The Hartree–Fock weight in divinylborane, from energy moments

Divinylborane, C₄H₇B, is the planar all-trans zigzag CH₂–CH–BH–CH–CH₂, numbered 1 to 5 in that order. Its chain bonds lie in the yz plane at ±30° to +y, with the even atoms towards +z, and all its angles are 120°. Its bonds, and their symmetric copies, are C1–C2 = 1.35, C2–B3 = 1.55, C–H = 1.09 and B–H = 1.19 Å. Ĥ is the Coulomb Hamiltonian of 4 π electrons (32 more are frozen) in 5 orbitals: π₁² π₂² of Hartree–Fock (RHF) in cc-pVDZ, and the 3 virtual π combinations closest to the STO-3G space. Its rounded integrals define a finite-basis problem, not the continuum one. Energies are in mEh, with totals counted from E(RHF) = −180.202 Eh. The Fock levels are π₁ −396 (25% each on C2 and C4), π₂ −359, π₃ 155 (48% on B3), π₄ 296 (26% each on C2 and C4) and π₅ 423 (41% on B3). Percentages are uncertified weights of orbitals on atoms and, below, of vectors in excitations i → a of the RHF determinant (only the largest are listed).

ψ is the lowest of 28 ¹A₁ states (in C₂v), with energy E₀. Bound w = |⟨Φ|ψ⟩|², for the RHF determinant Φ, from its Lanczos coefficients a_k (diagonal) and b_k, which encode its energy moments, and a sharp floor under the second level. Bounds are rounded outwards. Widths are taken from the printed bounds; other table entries, intermediate steps and diagnostics use unrounded values.

As exceptions, (V/D)², the share of the variance and the share of the slack come from the printed numbers.

The second ¹A₁ level (58% π₁ → π₃), rounded down, is β = 297. A verified Cholesky factorization of Ĥ − β plus a rank-one term proves that only ψ lies below it (this step needs the whole matrix, and is not timed below). So w is Φ's whole weight below 297. These are the heaviest excitations in ψ, each with the norm V and mean energy D of its part of ĤΦ, and the first-order weight (V/D)² (all uncertified):
excitation | coupling V | energy D | (V/D)² | weight in ψ
π₁ π₂ → π₃ π₄ | 95 | 975 | 0.0095 | 0.021
π₁ π₂ → π₄ π₅ | 90 | 1237 | 0.0053 | 0.010
π₂² → π₄² | 72 | 864 | 0.0069 | 0.0081
π₂² → π₃² | 47 | 666 | 0.0050 | 0.0061
π₁² → π₄² | 59 | 927 | 0.0041 | 0.0059

Their V² make up 78% of the variance, b₁² = 190.06². With a₁ = 0, Cantelli's inequality gives w ≥ 297²/(297² + 190.06²) ≈ 0.709. Next, a₂ = 744.21, so the Ritz values are 372.105 ∓ √(372.105² + 190.06²) = −45.73 and 789.94. As E₀ is below the first, averaging (Ĥ − 789.94)² in Φ gives w ≤ (190.06² + 789.94²)/835.67² ≈ 0.946 (Gauss). For the other side, the pivots of the Lanczos matrix minus β start from d₁ = −297, with d₂ = 744.21 − 297 + 190.06²/297 = 568.8. Closing the chain with a* = β + b₂²/d₂ = 297 + 257.33²/568.8 = 413.4 makes β an eigenvalue, with the levels −54.9, 297 and 915.5 (Gauss–Radau) and the lowest eigenvector (1, −0.2890, 0.1588). No spectrum with these moments has less weight below β (Chebyshev–Markov–Stieltjes), so w ≥ 1/(1 + 0.2890² + 0.1588²) ≈ 0.901.

Repeating this for 6 steps (0.1 ms to find a_k and b_k), the lowest levels also enclose E₀ (Lehmann, Ritz). The last column uses the uncertified w = 0.93348:
k | a_k | b_k | d_k | a* | E₀ ≥ | E₀ ≤ | w ≥ | w ≤ | width/(1 − w)
1 | 0 | 190 | −297 | 175 | −121.7 | 0 | 0.709 | 1 | 4.4
2 | 744 | 257 | 569 | 413 | −55.0 | −45.7 | 0.901 | 0.946 | 0.68
3 | 1267 | 449 | 854 | 534 | −49.8 | −48.6 | 0.9291 | 0.9364 | 0.11
4 | 1244 | 539 | 710 | 707 | −49.29 | −49.06 | 0.9325 | 0.9343 | 0.027
5 | 1377 | 436 | 671 | 580 | −49.190 | −49.157 | 0.93334 | 0.93368 | 0.0051
6 | 1044 | 457 | 464 | 746 | −49.1802 | −49.1738 | 0.933452 | 0.933530 | 0.0012

At k = 3, 60% of the slack is in the lower bound, whose spectrum puts 0.017 at 297. The true second level has 0.00054, and the heaviest excited levels have 0.022 at 590 (36% π₂² → π₃²), 0.013 at 756 (28% π₂² → π₄²) and 0.0077 at 803 (69% π₁ π₂ → π₃ π₄), uncertified. Lowering β to 124 or 20 would leave w ≥ 0.915 or 0.840. Knowing E₀ = −49.18 would give Eckart's w ≥ 297/346.18 ≈ 0.857, and Gordon's w ≤ 1/(1 + (49.18/190.06)²) ≈ 0.938, and then [0.9283, 0.9342] at k = 2, [0.93286, 0.93362] at k = 3 and [0.93336, 0.93351] at k = 4.

Varying C1–C2, with new orbitals each time:
C1–C2 | b₁ | a₂ | b₂ | β | w ≥ (Cantelli) | w at k = 2 | w later | heaviest excitation
1.20 Å | 187 | 893 | 249 | 362 | 0.788 | [0.937, 0.962] | [0.9530, 0.9566] at k = 3 | 1.2% π₁ π₂ → π₃ π₄
1.35 Å | 190 | 744 | 257 | 297 | 0.709 | [0.901, 0.946] | [0.9325, 0.9343] at k = 4 | 2.1% π₁ π₂ → π₃ π₄
1.50 Å | 193 | 634 | 267 | 210 | 0.541 | [0.837, 0.928] | [0.9019, 0.9069] at k = 4 | 3.5% π₁ π₂ → π₃ π₄
1.60 Å | 195 | 579 | 273 | 155 | 0.386 | [0.768, 0.915] | [0.8804, 0.8825] at k = 5 | 4.5% π₁ π₂ → π₃ π₄

So w falls at each step from 1.20 Å to 1.60 Å.